When does a Dirac level dive? Critical couplings of the well 1/(1 + √r) in two dimensions

In the continuum in two dimensions (ħ = c = 1, unit mass), the radial Dirac equations are G′ + κG/r = (1 + E − V)F and F′ − κF/r = (1 − E + V)G. Here V = −ζf, with f = 1/(1 + √r). For κ = −1/2, 1/2 and −3/2, bound the ζ at which the lowest level reaches the lower continuum, E = −1. Errors are relative to that ζ.

Bounds are rounded outwards (lower ones down, upper ones up). Errors come from the printed numbers.

At E = −1, eliminating F leaves the form ∫[(G′ + κG/r)²/(ζf) + (2 − ζf)G²] dr, which is positive until the level dives. Completing the square with any y(r) gives ζ ≥ inf L, where L = (2 + y′ − 2κy/r)/((1 + y²)f). Setting the form to zero for a trial G, with averages in G², gives ζ ≤ (1 + √(1 + PK))/P, with P = ⟨f⟩ and K = ⟨(G′/G + κ/r)²/f⟩. From a simple start, and with coefficients from convex optimization, each step adds the term that does best and can be rounded and proved in interval arithmetic, with near ties going to the shorter formula. A few of the others, picked by rank, are compared with it, using unrounded and uncertified optima. The tables give L at a few radii, the lower bound's error, and the time to round and prove it. Errors are measured from the middle of a validated node count's interval.

Take κ = −1/2.
1. With y = 0.4, L = (2 + 0.4/r)/(1.16f) ≥ 4.07, tightest at r ≈ 0.68.
2. Adding ln(1 + 2r) removes 96% of the error. That gain would be 96% as large with r/(2 + r) and 43% with r/(0.2 + r). With y = 0.06 + 0.2906 ln(1 + 2r), y′ + y/r = 0.06/r + 0.2906(ln(1 + 2r)/r + 2/(1 + 2r)) and L ≥ 4.494, tightest at r ≈ 0.40 and 2.0.
3. Adding e^(−5r) removes 80% of the error. That gain would be 97% as large with 1/(0.2 + r) and 42% with r/√(0.01 + r²). With y = 0.0543 + 0.291 ln(1 + 2r) − 0.033e^(−5r), y′ + y/r = 0.0543/r + 0.291(ln(1 + 2r)/r + 2/(1 + 2r)) + 0.033(5 − 1/r)e^(−5r) and L ≥ 4.5078, tightest at r ≈ 0.16 and 1.4.
4. Adding r/√(0.01 + r²) removes 73% of the error. That gain would be 87% as large with r/(0.1 + r) and 24% with r/(5 + r). With y = 0.036 + 0.2921 ln(1 + 2r) − 0.0314e^(−5r) + 0.01614r/√(0.01 + r²), y′ + y/r = 0.036/r + 0.2921(ln(1 + 2r)/r + 2/(1 + 2r)) + 0.0314(5 − 1/r)e^(−5r) + 0.3228(1 + 50r²)/(1 + 100r²)^(3/2) and L ≥ 4.51036, tightest at r ≈ 0.22, 0.65 and 1.7.
A node count gives 4.511286 < ζ < 4.511287.
step | L(0.09) | L(0.39) | L(0.92) | L(1.8) | L(3) | error | time
1 | 7.22 | 4.24 | 4.11 | 4.49 | 5.02 | 9.8% | 9 ms
2 | 4.746 | 4.495 | 4.499 | 4.495 | 4.500 | 0.38% | 40 ms
3 | 4.5241 | 4.5107 | 4.5080 | 4.5082 | 4.5169 | 0.077% | 0.1 s
4 | 4.51951 | 4.51084 | 4.51061 | 4.51044 | 4.51767 | 0.021% | 0.2 s
G = √r e^(−0.84r) has P ≈ 0.510687 and K = ⟨0.84²/f⟩ ≈ 1.42927, so ζ ≤ 4.534 (0.50%).

Take κ = 1/2.
1. With y = −0.4, L = (2 + 0.4/r)/(1.16f) ≥ 4.07, tightest at r ≈ 0.68.
2. Adding 1/√r removes 97% of the error. That gain would be 95% as large with 1/(0.2 + r). With y = 0.98 − 1.333/√r, y′ − y/r = −0.98/r + 1.9995/r^(3/2) and L ≥ 5.344, tightest at r ≈ 0.50 and 2.0.
3. Adding r/√(1 + r²) removes 48% of the error. That gain would be 98% as large with r/(4 + r²). With y = 1.4 − 1.55/√r − 0.295r/√(1 + r²), y′ − y/r = −1.4/r + 2.325/r^(3/2) + 0.295r²/(1 + r²)^(3/2) and L ≥ 5.363, tightest at r ≈ 0.70 and 2.5.
A node count gives 5.38357 < ζ < 5.38358.
step | L(0.2) | L(0.69) | L(1.5) | L(2.5) | L(4) | error | time
1 | 4.99 | 4.07 | 4.35 | 4.81 | 5.43 | 24% | 8 ms
2 | 5.628 | 5.357 | 5.354 | 5.356 | 5.477 | 0.74% | 60 ms
3 | 5.517 | 5.364 | 5.374 | 5.365 | 5.404 | 0.38% | 0.1 s
G = r^(3/2) e^(−1.1r) has P ≈ 0.442603 and K = ⟨(2/r − 1.1)²/f⟩ ≈ 2.06852, so ζ ≤ 5.3864 (0.052%).

Take κ = −3/2.
1. With y = 0.4, L = (2 + 1.2/r)/(1.16f) ≥ 5.36, tightest at r ≈ 1.6.
2. Adding ln(1 + r) removes 97% of the error. That gain would be 97% as large with e^(−0.5r). With y = 0.088 + 0.3063 ln(1 + r), y′ + 3y/r = 0.264/r + 0.3063(3 ln(1 + r)/r + 1/(1 + r)) and L ≥ 5.6006, tightest at r ≈ 1.3 and 4.0.
3. Adding r/(0.04 + r²) removes 88% of the error. That gain would be 97% as large with r/√(0.25 + r²). With y = 0.107 + 0.29508 ln(1 + r) − 0.0187r/(0.04 + r²), y′ + 3y/r = 0.321/r + 0.29508(3 ln(1 + r)/r + 1/(1 + r)) − 0.935(2 + 25r²)/(1 + 25r²)² and L ≥ 5.60642, tightest at r ≈ 1.0 and 2.6.
A node count gives 5.607246 < ζ < 5.607247.
step | L(0.4) | L(1) | L(1.8) | L(2.9) | L(5) | error | time
1 | 7.04 | 5.52 | 5.38 | 5.62 | 6.25 | 4.4% | 10 ms
2 | 5.751 | 5.6029 | 5.6022 | 5.6020 | 5.6020 | 0.12% | 60 ms
3 | 5.60835 | 5.60647 | 5.60677 | 5.60659 | 5.6173 | 0.015% | 0.2 s
G = r^(3/2) e^(−0.96r) has P ≈ 0.426167 and K = ⟨0.96²/f⟩ ≈ 2.21099, so ζ ≤ 5.6167 (0.17%). G = r² e^(−1.2r) has P ≈ 0.422731 and K = ⟨(0.5/r − 1.2)²/f⟩ ≈ 2.09495, so ζ ≤ 5.6140 (0.12%).

The local and trial bounds alone prove that κ = −1/2 dives before κ = 1/2, and prove that κ = 1/2 dives before κ = −3/2.